Raising a lower bound one Pauli string at a time: 8 electrons in 8 orbitals of the anion [CH-]=BS

The anion CH₂BS⁻ (SMILES [CH-]=BS). It lies in the xy plane. Bond lengths in Å: C–B 1.31; C–H4 1.07. We keep 8 electrons in 8 localized RHF/cc-pVDZ orbitals, and freeze the other 22. Filled in the mean field: 1 = σ(C–H4), 2 = pz(S), 3 = πz(C–B), 4 = π(C–B). Empty: 5 = π*(C–B), 6 = πz*(C–B), 7 = σ*(C–H4), 8 = outer πz(C–B). Outer orbitals lie beyond the valence shells.

We keep only the states in which each of the orbital pairs (1, 7), (3, 6) and (4, 5) holds one up and one down electron. Orbital 2 stays full. Orbital 8 stays empty. Each electron is then a qubit, which is 0 in the first orbital of its pair and 1 in the second. Qubits 1, 2 and 3 are the pairs' up electrons, and 4, 5 and 6 their down electrons. Leaving out states can only raise the energy, so a lower bound for these qubits is not one for the whole active space. In Pauli strings, with rounded coefficients in millihartree and without its constant or any very small terms, H is defined as the average of this sum and its image under the exchange of qubits 1 ↔ 4, 2 ↔ 5 and 3 ↔ 6:
8 X1 − 909 Z1 − 53 X2 − 387 Z2 − 69 X3 − 375 Z3 + 40 X1X2 + 2 X1Z2 − 2 Y1Y2 − 6 Z1X2 + 41 X1X3 − 3 X1Z3 − 2 Y1Y3 − 7 Z1X3 + 155 X1X4 + 8 X1Z4 + 14 Z1Z4 + 74 X1X5 − 3 X1Z5 + 76 X1X6 − 12 X1Z6 + 148 X2X3 + 10 X2Z3 − 4 Y2Y3 + 28 Z2X3 + 5 Z2Z3 + 107 X2X5 + 39 X2Z5 + 11 Z2Z5 + 175 X2X6 + 11 X2Z6 + 32 Z2X6 + 12 Z2Z6 + 112 X3X6 + 15 X3Z6 + 8 Z3Z6

E₀ is the lowest eigenvalue of this H. Its energy is linear in the moments, the expectation values of Pauli strings. As H is real, we can take the state to be real, so that strings with an odd number of Y's have moment zero. We also average the state over the exchange, so that a string and its image have the same moment. Minimizing ⟨H⟩ over all values of the moments that meet a chosen set of necessary conditions is a semidefinite program, and gives a lower bound (the moment or sum-of-squares hierarchy, or bootstrap).

The conditions that we impose are:
- Box bounds: every moment is within ±1.
- The square O†O has ⟨O†O⟩ ≥ 0 for every real combination O of the operators in a chosen basis, so that their moment matrix ⟨A†B⟩ is positive semidefinite. The basis can hold 1 and any string on one or two qubits, times i if it has an odd number of Y's. Products follow from X² = Y² = Z² = 1, XY = iZ, YZ = iX and ZX = iY. A moment enters the program when it first appears in H or in a condition, so a larger basis can bring new unknowns. So we test a candidate on the known part of its matrix, leaving out the operators whose products with it are new moments.

This H is small enough to diagonalize, so we do that first. To make a trial state, we take the main kets of the exact lowest state, and optimize and round their amplitudes. This trial state, which we don't normalize, gives an upper bound. Its kets give the qubits in order, with Z = 1 on 0 and Z = −1 on 1.
ψ = 200|000000⟩ − 25|001001⟩ − 23|010010⟩ − 17|100100⟩ − 16|001010⟩ − 16|010001⟩ − 10|011000⟩ − 10|000011⟩ + 6|011011⟩ − 5|010100⟩ − 5|001100⟩ − 5|100010⟩ − 5|100001⟩ − 3|010000⟩ − 3|000010⟩ + 2|110110⟩ + 2|101101⟩ + |111100⟩ + |101110⟩ + |011110⟩ + |110101⟩ + |011101⟩ + |110011⟩ + |101011⟩ + |100111⟩
Its energy is U ≈ −1685.419, and its correlation energy, counted from its first ket, is 64. By the gap we mean U minus the lower bound, and by a gain or loss a rise or fall of the lower bound. We also use E₀ to judge our progress and decide when to stop.

We start with these operators in the basis:
Basis: 1, X1, iY1, Z1, X2, iY2, Z2, X3, iY3, Z3, X4, iY4, Z4, X5, iY5, Z5, X6, iY6, Z6
The bound is then −1691.93.

At each step we look for single operators or small groups that would rule out the current minimizer, and shortlist them, mainly by cheap estimates that use ψ. We try each candidate by solving again, and keep the one that raises the bound most per operator. Those that we show or work through are picked afterwards: the winner, and a sample that favours large gains and violations. Choices are made before rounding, and ties or very near ties are broken arbitrarily. Gains, losses and computed bounds follow from the rounded gaps, so a very small gain or loss shows as zero. Moments, matrix entries, weights and other diagnostics are each rounded from unrounded values, so they can disagree in the last digits, or show as zero when small. Numbers are computed in floating point unless they are called proved. Proved bounds are rounded outwards, and the windows between them come from the printed numbers, as do percentages. By the minimizer we mean the optimal moments, taken near their analytic centre if they aren't unique.

The dual solution is a certificate: it writes ⟨H⟩ as the bound plus nonnegative terms, such as weighted squares. A term's slack is its value in ψ, so the slacks add up to the gap and show where the bound, or ψ, falls short. In a tight certificate, an operator's square can therefore have a large weight only if the operator nearly annihilates ψ. A certificate's split into squares isn't unique, so squares that we quote in different places can come from different splits. If a square averages to −v at the minimizer, forcing it up to zero should raise the bound by about kv²/2, where k is its stiffness. A new operator often gains more than that, since it allows other squares too. One extra solve gives the stiffness of every square: 1/k = gᵀ(∇²Φ)⁻¹g, where g is the gradient of that average with respect to the independent moments, and Φ = −μ Σ log det is the interior-point solver's barrier, summed over the blocks and scalar inequalities, at the central path's point with μ = gap/200.

Step 1. The gap is 6.51. We try 29 candidates, and show 7.
Terms with most slack, taking at most one from each block: the square of X2 + X5 + 0.96 X3 − 1.87 + … with weight 15 has 2.9.
The off-diagonal moments that lower the minimizer's energy most, relative to ψ, are ⟨X2X6⟩ = −0.155 (−0.134 in ψ; coefficient 175 in ⟨H⟩, counting every term with this moment), ⟨X2X5⟩ = −0.243 (−0.211 in ψ; coefficient 107 in ⟨H⟩), ⟨X3X6⟩ = −0.255 (−0.230 in ψ; coefficient 112 in ⟨H⟩) and ⟨X1X4⟩ = −0.177 (−0.168 in ψ; coefficient 155 in ⟨H⟩).
add | lowest eigenvector of the enlarged matrix | eigenvalue −v | eigenvector's square in ψ | k | kv²/2 | gain
iY2Z5 | 0.7 iY2 + 0.4 X2 − 0.4 iY2Z5 + 0.2 X5 + … | −0.061 | 0.0065 | 2100 | 3.9 | 2.07
iZ2Y5 | 0.7 iY5 + 0.4 X5 − 0.4 iZ2Y5 + 0.2 X2 + … | −0.061 | 0.0065 | 2100 | 3.9 | 2.07
Z2Z6 | 0.5 Z2 + 0.5 Z6 − 0.5 Z2Z6 − 0.5 + … | −0.11 | 0.028 | 600 | 3.6 | 0.79
X3Z5, iY3Z5 | 0.5 iY3 − 0.5 iY3Z5 + 0.5 X3 − 0.5 X3Z5 + … | −0.14 | 0.003 | 480 | 4.7 | 1.81
X3Z6 | 0.7 X3 + 0.5 iY3 − 0.4 X3Z6 − 0.3 iY6 + … | −0.058 | 0.012 | 2100 | 3.5 | 1.74
Z3X6 | 0.7 X6 + 0.5 iY6 − 0.4 Z3X6 − 0.3 iY3 + … | −0.058 | 0.012 | 2100 | 3.5 | 1.74
Z3Z6 | 0.5 Z3 + 0.5 Z6 − 0.5 Z3Z6 − 0.5 | −0.11 | 0.063 | 720 | 4.4 | 0.95
We keep iY2Z5. The new certificate has iY2Z5 in the square of X5 + 0.91 iY5 − 0.21 iY2Z5 + 0.2 X2 + …, with weight 154.

Step 2. The gap is 4.44. We try 29 candidates, and show 9.
Terms with most slack: the square of X6 + 0.96 X3 + 0.93 X2 − 1.41 + … with weight 19 has 2.1.
(a) The minimizer has ⟨Z2Z6⟩ = 0.822 (0.93 in ψ), ⟨Z2⟩ = 0.949, ⟨Z3⟩ = 0.941 and ⟨Y2Y6⟩ = 0.203. For O = iY2 + 0.5 X2 − 0.5 iY2Z6 − 0.2 iY6,
⟨O†O⟩ = 1.54 − ⟨Z2⟩ − ⟨Z3⟩ − 0.4⟨Y2Y6⟩ + 0.5⟨Z2Z6⟩ = 1.540 − 0.949 − 0.941 − 0.081 + 0.411 = −0.020, against 0.030 in ψ.
Adding iY2Z6 would bring in 4 new moments, and give the enlarged matrix the lowest eigenvalue −0.038, whose eigenvector's square has stiffness 2300, which suggests a gain of 1.7. It gains 1.30.
(b) The minimizer has ⟨Z1Z3⟩ = 0.969 (0.934 in ψ) and ⟨Y3Y6⟩ = 0.288. For O = Z4 − Z6 − 0.3 iY3X6,
⟨O†O⟩ = 2.09 − 2⟨Z1Z3⟩ − 0.6⟨Y3Y6⟩ = 2.090 − 1.938 − 0.173 = −0.021, against 0.065 in ψ.
Adding iY3X6 would bring in 5 new moments, and give eigenvalue −0.072 and stiffness 370, so we expect 1.0. It gains 1.25.
Gains from other candidates: Z1X4 and iZ1Y4 → 0.94; X2Z6 and iY2Z6 → 1.37; Z3Z5 → 0.44; X3Z6 and iY3Z6 → 1.26; iY3Z6 → 0.98; iZ3Y6 → 0.98; Z3Z6 → 0.27.
We keep iY2Z6.

Step 3. The gap is 3.14. We try 30 candidates, and show 10.
Terms with most slack: the square of X5 + 0.97 X6 + 0.92 iY5 − 0.92 + … with weight 18 has 1.5.
Off the diagonal, the energy is lowered most by ⟨X3X6⟩ = −0.245 (−0.230 in ψ; coefficient 112 in ⟨H⟩), ⟨X1X4⟩ = −0.177 (−0.168 in ψ; coefficient 155 in ⟨H⟩) and ⟨X2X3⟩ = −0.066 (−0.060 in ψ; coefficient 148 in ⟨H⟩).
The minimizer has ⟨Z2Z3⟩ = 0.861 (0.92 in ψ), ⟨Z2⟩ = 0.952 and ⟨Z3⟩ = 0.944. For O = Z5 + Z6 − Z5Z6 − 1,
⟨O†O⟩ = 4 + 4⟨Z2Z3⟩ − 4⟨Z3⟩ − 4⟨Z2⟩ = 4.000 + 3.444 − 3.776 − 3.808 = −0.140, against 0.053 in ψ.
Adding Z5Z6 would bring in 8 new moments, and give eigenvalue −0.035 and stiffness 350, so we expect 0.21. It gains 0.13.
Other candidates:
add | eigenvector | −v | in ψ | k | kv²/2 | gain
X1X4, Z1Z4 | 0.5 Z1Z4 − 0.5 Z1 − 0.5 Z4 + 0.5 + … | −0.066 | 0.0001 | 1700 | 3.7 | 0.88
X1Z4, iY1Z4 | 0.5 iY1 − 0.5 iY1Z4 + 0.5 X1 − 0.5 X1Z4 + … | −0.067 | 0.0001 | 1600 | 3.6 | 0.94
iY1X4 | 0.6 Z4 + 0.6 Z1 + 0.2 iY1X4 − 0.3 + … | −0.038 | 0.039 | 1800 | 1.3 | 0.84
iZ1Y4 | 0.8 iY4 + 0.4 X4 − 0.4 iZ1Y4 + 0.2 X1 + … | −0.022 | 0.0013 | 13000 | 3.1 | 0.93
iX3Y6 | 0.6 Z3 + 0.6 Z6 + 0.3 iX3Y6 − 0.3 + … | −0.084 | 0.029 | 750 | 2.6 | 1.09
X3Z6, iY3Z6 | 0.5 iY3 − 0.5 iY3Z6 + 0.5 X3 − 0.5 X3Z6 + … | −0.17 | 0.001 | 370 | 5.3 | 1.49
iY3Z6 | 0.7 iY3 + 0.4 X3 − 0.4 iY3Z6 + 0.2 X6 + … | −0.062 | 0.0036 | 1500 | 2.9 | 1.46
Z3X6 | 0.8 X6 + 0.5 iY6 − 0.4 Z3X6 − 0.2 iY3 + … | −0.052 | 0.011 | 2500 | 3.4 | 1.20
iZ3Y6 | 0.8 iY6 + 0.4 X6 − 0.4 iZ3Y6 + 0.2 X3 + … | −0.059 | 0.0053 | 2400 | 4.2 | 1.45
We keep iY3Z6.

Step 4. The gap is 1.684. We try 29 candidates, and show 8.
Off the diagonal, the energy is lowered most by ⟨X1X4⟩ = −0.177 (−0.168 in ψ; coefficient 155 in ⟨H⟩), ⟨X2X3⟩ = −0.068 (−0.060 in ψ; coefficient 148 in ⟨H⟩) and ⟨X2X5⟩ = −0.215 (−0.211 in ψ; coefficient 107 in ⟨H⟩).
The minimizer has ⟨Z1Z4⟩ = 0.928 (1.00 in ψ), ⟨Z1⟩ = 0.982, ⟨X1X4⟩ = −0.18 and ⟨Y1Y4⟩ = 0.18. For O = Z1 + Z4 + 0.3 iY1X4 − 1.9,
⟨O†O⟩ = 5.7 + 2⟨Z1Z4⟩ + 0.6⟨X1X4⟩ − 7.6⟨Z1⟩ − 0.6⟨Y1Y4⟩ = 5.700 + 1.856 − 0.108 − 7.463 − 0.108 = −0.123, against 0.016 in ψ.
Adding iY1X4 would bring in 7 new moments, and give eigenvalue −0.026 and stiffness 2100, so we expect 0.71. It gains 0.838.
Other candidates:
add | eigenvector | −v | in ψ | k | kv²/2 | gain
X1Z4, iY1Z4 | 0.5 iY1 − 0.5 iY1Z4 + 0.5 X1 − 0.5 X1Z4 + … | −0.066 | 0.0001 | 1700 | 3.7 | 0.931
iY1Z4 | 0.8 iY1 + 0.4 X1 − 0.4 iY1Z4 + 0.2 X4 + … | −0.022 | 0.0013 | 14000 | 3.4 | 0.925
Z1X4 | 0.8 X4 + 0.4 iY4 − 0.4 Z1X4 − 0.2 iY1 + … | −0.022 | 0.0012 | 14000 | 3.4 | 0.893
Z1X4, iZ1Y4 | 0.5 iY4 − 0.5 iZ1Y4 + 0.5 X4 − 0.5 Z1X4 + … | −0.066 | 0.0001 | 1700 | 3.7 | 0.931
iZ1Y4 | 0.8 iY4 + 0.4 X4 − 0.4 iZ1Y4 + 0.2 X1 + … | −0.022 | 0.0013 | 14000 | 3.4 | 0.925
Z2X5 | 0.6 iY5 + 0.5 Z2X5 + 0.5 X2 + 0.4 iY2Z5 + … | −0.010 | 0.0026 | 2400 | 0.12 | 0.084
Z3X6 | 0.5 X3 + 0.5 iY3Z6 + 0.5 iY6 + 0.4 Z3X6 + … | −0.0033 | 0.0016 | 5000 | 0.027 | 0.028
We keep iY1Z4.

Step 5. The gap is 0.759. We try 30 candidates, and show 8.
Terms with most slack: the square of X5 + 0.94 X6 + 0.77 iY5 + 0.71 iY6 + … with weight 117 has 0.37.
The minimizer has ⟨Z1Z5⟩ = 0.890 (0.94 in ψ), ⟨Z1⟩ = 0.984 and ⟨Z2⟩ = 0.952. For O = Z1 + Z5 − Z1Z5 − 1,
⟨O†O⟩ = 4 + 4⟨Z1Z5⟩ − 4⟨Z2⟩ − 4⟨Z1⟩ = 4.000 + 3.560 − 3.808 − 3.936 = −0.184, against 0.012 in ψ.
Adding Z1Z5 would bring in 9 new moments, and give eigenvalue −0.046 and stiffness 86, so we expect 0.091. It gains 0.025.
Other candidates:
add | eigenvector | −v | in ψ | k | kv²/2 | gain
iZ2Y3 | 0.6 X2 + 0.4 iY2Z5 − 0.4 iZ2Y3 + 0.4 iY3 + … | −0.0071 | 0.0045 | 4800 | 0.12 | 0.143
Z2Z4 | 0.5 Z2 + 0.5 Z4 − 0.5 Z2Z4 − 0.5 + … | −0.046 | 0.0031 | 86 | 0.091 | 0.025
X2Z5 | 0.5 X2Z5 + 0.5 iY2 + 0.4 iY2Z5 + 0.4 X2 + … | −0.011 | 0.0006 | 2800 | 0.17 | 0.084
Z2X5 | 0.6 iY5 + 0.5 Z2X5 + 0.5 X2 + 0.4 iY2Z5 + … | −0.0095 | 0.0026 | 2700 | 0.12 | 0.082
iZ2Y5 | 0.5 X2 − 0.5 iZ2Y5 − 0.5 X5 + 0.4 iY2Z5 + … | −0.0094 | 0.0037 | 4700 | 0.21 | 0.100
iZ2Y6 | 0.6 X2 − 0.4 iZ2Y6 + 0.4 iY2Z5 + 0.4 iY2Z6 + … | −0.0084 | 0.0050 | 4900 | 0.17 | 0.161
iZ5Y6 | 0.6 X2 + 0.4 iY6 + 0.3 iY2Z5 − 0.3 iZ5Y6 + … | −0.0053 | 0.0078 | 7300 | 0.10 | 0.185
We keep iZ5Y6.

Step 6. The gap is 0.574. We try 29 candidates, and show 6.
add | eigenvector | −v | in ψ | k | kv²/2 | gain
Z1Z3 | 0.5 Z1 + 0.5 Z3 − 0.5 Z1Z3 − 0.5 + … | −0.010 | 0.0007 | 21 | 0.001 | 0.001
Z1Z5 | 0.5 Z1 + 0.5 Z5 − 0.5 Z1Z5 − 0.5 + … | −0.047 | 0.0031 | 100 | 0.11 | 0.025
Z2Z4 | 0.5 Z2 + 0.5 Z4 − 0.5 Z2Z4 − 0.5 + … | −0.047 | 0.0031 | 100 | 0.11 | 0.025
iZ2Y6 | 0.4 X2 + 0.4 iY2Z6 − 0.4 iZ2Y6 − 0.4 iY3Z6 + … | −0.0025 | 0.0024 | 2900 | 0.009 | 0.034
iZ4Y5 | 0.8 iY5 + 0.5 X5 − 0.3 iZ4Y5 + 0.09 X1 + … | −0.0086 | 0.0033 | 1000 | 0.037 | 0.020
iY5Z6 | 0.5 X6 − 0.4 X5 − 0.4 iY5Z6 + 0.4 iZ5Y6 + … | −0.0044 | 0.0010 | 7800 | 0.076 | 0.082
We keep iY5Z6. To see why iY5Z6 and X5 go together, note that iY5Z6|000000⟩ = −X5|000000⟩. So this ket of ψ is annihilated by iY5Z6 + X5. Its square averages to 0.16 in ψ, against 1.0 for iY5Z6 alone. The new certificate has iY5Z6 in the square of X6 + 0.64 iY6 − 0.5 X5 − 0.39 iY5Z6 + …, with weight 26.

Step 7. The gap is 0.492. We try 29 candidates, and show 7.
Terms with most slack: the square of X6 + 0.94 iY6 + 0.89 X5 + 0.68 iY5 + … with weight 125 has 0.25.
Off the diagonal, the energy is lowered most by ⟨X2X3⟩ = −0.0636 (−0.0604 in ψ; coefficient 148 in ⟨H⟩), ⟨X3⟩ = 0.010 (0.004 in ψ; coefficient −69 in ⟨H⟩), ⟨X2Z5⟩ = −0.038 (−0.032 in ψ; coefficient 39 in ⟨H⟩) and ⟨X2X6⟩ = −0.1354 (−0.1342 in ψ; coefficient 175 in ⟨H⟩).
add | eigenvector | −v | in ψ | k | kv²/2 | gain
X1Z5 | 0.8 X1 + 0.6 iY1 − 0.2 X1Z5 − 0.1 iY4 + … | −0.0071 | 0.0041 | 1500 | 0.038 | 0.023
Z1X5, iZ1Y5 | 0.5 iY5 − 0.5 iZ1Y5 + 0.5 X5 − 0.5 Z1X5 + … | −0.044 | 0.0006 | 98 | 0.095 | 0.032
Z1Z5 | 0.5 Z1 + 0.5 Z5 − 0.5 Z1Z5 − 0.5 + … | −0.042 | 0.0031 | 98 | 0.086 | 0.023
iZ1Y6 | 0.7 iY6 − 0.4 iZ5Y6 + 0.3 X5 − 0.3 iZ1Y6 + … | −0.0074 | 0.0049 | 1300 | 0.036 | 0.032
iZ2Y4 | 0.8 iY4 + 0.6 X4 − 0.2 iZ2Y4 + 0.09 X2 + … | −0.0073 | 0.0041 | 1500 | 0.040 | 0.026
Z2Z4 | 0.5 Z2 + 0.5 Z4 − 0.5 Z2Z4 − 0.5 + … | −0.042 | 0.0031 | 98 | 0.086 | 0.023
Z4X5, iZ4Y5 | 0.5 X5 + 0.5 iY5 − 0.5 Z4X5 − 0.5 iZ4Y5 + … | −0.033 | 0.0007 | 95 | 0.052 | 0.023
We keep iZ1Y6.

With 7 operators added, the bound is −1685.879 and the gap is 0.460. We stop here, because little is left to gain in this way.

Putting every allowed operator into the basis would leave a gap of 0.304.

To see which of the first 6 choices still matter, we take each out of the final basis in turn:
operators | gain when added | loss if removed now
iY2Z5 | 2.07 | 1.365
iY2Z6 | 1.30 | 0.707
iY3Z6 | 1.46 | 1.188
iY1Z4 | 0.925 | 0.906
iZ5Y6 | 0.185 | 0.180
iY5Z6 | 0.082 | 0.107

A cheaper search takes the candidate with the highest score per operator at each step, without trying the others. Let −v be the lowest eigenvalue that the candidate's block would have at the minimizer, and s the average in ψ of that eigenvector's square. From the same start, each score picks up to 7 operators, and stops sooner if it finds no candidate that fits. These are its picks, and the gap after each:
By the violation v: Z3Z6 → 5.56; Z2Z6 → 4.91; Z2Z5 → 4.27; Z5Z6 → 3.97; iX3Y6 → 3.41; iX2Y5 → 2.808; iX2Y6 → 2.406.
By the relative violation v/(v + s): X1Z4 → 5.61; iZ3Y6 → 3.56; Z3X6 → 3.35; iZ2Y5 → 2.248; Z1Z2 → 2.229; iZ2Y6 → 0.612; Z1Z3 → 0.596.
By their product v²/(v + s): X3Z6 and iY3Z6 → 4.27; X2Z5 and iY2Z5 → 3.09; Z3Z5 → 2.044; Z2Z3 → 1.933; X3X5 → 1.606.
By the estimate kv²/2, capped at gap × v/(v + s): Z2Z5 → 5.46; iY1Z4 → 4.54; iZ2Y6 → 3.18; iY3Z6 → 1.388; X2X5 → 0.832; X3Z6 → 0.661; iY2Z3 → 0.595.
The search above left 0.460 after 7 operators.

The sum-of-squares certificate for the conditions that we chose, rounded to rational numbers and verified in exact arithmetic, proves E₀ ≥ −1685.880. These are some of its main squares:
weight | operator | slack
402 | X4 + 0.95 iY4 + 0.19 X1 + 0.18 iY1 + … | 0.092
184 | X6 + 0.91 iY6 + 0.3 X3 + 0.3 X2 + … | 0.182
162 | X5 + 0.88 iY5 + 0.23 X2 − 0.16 iY2Z5 + … | 0.128
54 | X1 + 0.93 iY1 − 0.15 iY4 + 0.08 iY1Z4 + … | 0.016
12 | iY2 + 0.76 X2 − 0.26 iY5 + 0.2 X3 + … | 0.013
12 | iY3 + 0.5 X3 − 0.48 iY3Z6 − 0.25 iY5 + … | 0.018
Note that X4|000000⟩ = −iY4|000000⟩. So this ket of ψ is annihilated by X4 + iY4. Its square averages to 0.033 in ψ, against 1.0 for X4 alone.
Note that X6|000000⟩ = −iY6|000000⟩. So this ket of ψ is annihilated by X6 + iY6. Its square averages to 0.10 in ψ, against 1.0 for X6 alone.
Note that X5|000000⟩ = −iY5|000000⟩. So this ket of ψ is annihilated by X5 + iY5. Its square averages to 0.091 in ψ, against 1.0 for X5 alone.

With the trial state, we have proved −1685.880 ≤ E₀ ≤ −1685.418, a window of 0.462, or 0.72% of ψ's correlation energy. Our earlier diagonalization gave E₀ ≈ −1685.723, so the lower bound is off by 0.157 and the upper by 0.305.